Relaxation rate of a kinetically constrained three-state chain

In equilibrium the sites of an infinite chain independently hold 0, 1 or 2, with probabilities 1/2, 1/4 and 1/4. Site i is redrawn at rate 1 in the surroundings 0·2, 1·0, 1·1, 1·2, 2·0, 2·1 and at rate 2 in the surroundings 0·1 (the dot is site i), and is frozen otherwise. Bound the generator's gap Δ.

All bounds are rounded outwards (lower ones down, upper ones up). The percentage width comes from the printed bounds.

Minus the generator is H = Σhᵢ, where hᵢ = g(1 − average over site i), and the rate g depends on the context, which is written with a dot for that site. A site with 1 on its right is always mobile, so that string can spread to free any site, and only constants are invariant.

On 2 free sites (in parentheses) between fixed ones, the slowest blocks of H are
1(00,01,02,10,11,12,20,21,22)0: [[2,0,0,−1,0,0,−1,0,0], [0,2,0,0,−1,0,0,−1,0], [0,0,2,0,0,−1,0,0,−1], [−2,0,0,5,−1,−1,−1,0,0], [0,−2,0,−2,6,−1,0,−1,0], [0,0,−2,−2,−1,6,0,0,−1], [−2,0,0,−1,0,0,5,−1,−1], [0,−2,0,0,−1,0,−2,6,−1], [0,0,−2,0,0,−1,−2,−1,6]]/4, characteristic polynomial x(x − 1)²(x − 2)²(2x² − 4x + 1)², eigenvalues 0, (2 − √2)/2 (×2), 1 (×2), (2 + √2)/2 (×2), 2 (×2)
2(00,01,10,11,12,20,21,22)0: [[2,0,−1,0,0,−1,0,0], [0,2,0,−1,0,0,−1,0], [−2,0,5,−1,−1,−1,0,0], [0,−2,−2,6,−1,0,−1,0], [0,0,−2,−1,3,0,0,0], [−2,0,−1,0,0,5,−1,−1], [0,−2,0,−1,0,−2,6,−1], [0,0,0,0,0,−2,−1,3]]/4, characteristic polynomial x(2x − 1)(2x − 3)(x − 2)(8x² − 16x + 7)(2x² − 4x + 1), eigenvalues 0, (2 − √2)/2, 1/2, (4 − √2)/4, (4 + √2)/4, …

Upper bounds. A test function Σₓe^(ikx)uₓ gives Δ ≤ f/S, its Dirichlet form over its variance, per site. Below, [w] is 1 where the string w occurs and 0 elsewhere. For u = [000] at k = 0, f sums probability × rate × |change|² over one direction of each move that contributes: 00(1→0)1 1/64 × 1 × 1; 00(1→0)2 1/64 × 1/2 × 1; 00(2→0)1 1/64 × 1 × 1; 00(2→0)2 1/64 × 1/2 × 1; 1(1→0)00 1/64 × 1/2 × 1; 1(2→0)00 1/64 × 1/2 × 1; 2(1→0)00 1/64 × 1/2 × 1; 2(2→0)00 1/64 × 1/2 × 1. S is the Fourier sum of the covariances at all distances. The best few distinct bounds from each length of string, with k the best multiple of π/2 or π/3 for each u:
u | mean | covariance at distance 0, 1, … | k | S | f | Δ ≤
[0] | 1/2 | 1/4 | 0 | 1/4 | 13/64 | 13/16
[00] | 1/4 | 3/16, 1/16 | 0 | 5/16 | 5/32 | 1/2
[20] | 1/8 | 7/64, −1/64 | 0 | 5/64 | 1/16 | 4/5
[000] | 1/8 | 7/64, 3/64, 1/64 | 0 | 15/64 | 5/64 | 1/3
[020] | 1/16 | 15/256, −1/256, 1/256 | π | 19/256 | 3/64 | 12/19
Optimizing u on 1, 2, 3, 4, 5 sites (2, 6, 18, 54, 162 parameters, 0.2 s) gives Δ ≤ 13/16, 0.401, 0.227, 0.181, 0.157 at k = 0.

Lower bounds. Let εₘ be the least nonzero level of m consecutive terms with the worst fixed boundary. Terms more than 1 apart commute, so their products are ≥ 0, and ‖h‖ ≤ 2. Squaring the block and adding its translates, as Knabe did, then gives Δ ≥ (mεₘ − 2)/(m − 1), which no length below makes positive. More flexibly, a semidefinite program makes Σᵢⱼhᵢhⱼ/(m − |i − j|) − γΣhᵢ/m + Y⊗1 − 1⊗Y ≥ 0 on the block, where Y acts on the excited states of m − 1 terms, within each class of strings that they connect. Over all translates Y cancels and only distant products are missing, so H² ≥ γH and Δ ≥ γ.
m | largest matrix | εₘ ≥ | that boundary | unknowns in Y | γ | seconds
2 | 9 | 0.2928 | 1…0 | 21 | fails (≈ −0.41) | 0.03
3 | 27 | 0.1195 | 2…0 | 292 | fails (≈ −0.061) | 0.1
4 | 81 | 0.1009 | 2…0 | 3057 | 0.0259 | 10
5 | 243 | 0.0819 | 2…0 | – | not run | 0.4

What mattered at m = 4. Each version of that inequality is limited by a worst block state (uncertified), whose products at distance 0, 1, … add up to about the best γ, in units of its energy. With Y = 0 it has 9, 34, 39, 18% of its energy on successive terms, whereas Y forces equal shares.
version | % of its energy in the leading contexts | products by distance | γ
Y = 0 | 0·2: 42, 0·1: 37, 1·2: 10, 2·0: 3, the rest: 8 | 1.367, −1.703, 0.099, 0.010 | none
no products beyond distance 1 | 0·1: 30, 0·2: 28, 2·0: 12, 1·0: 12, the rest: 18 | 1.303, −1.466 | none
full | 1·0: 31, 2·0: 27, 0·2: 15, 0·1: 14, the rest: 13 | 1.1428, −1.1950, 0.0673, 0.0108 | 0.0259

So 0.0259 ≤ Δ ≤ 0.157, a width of 84% of the upper bound.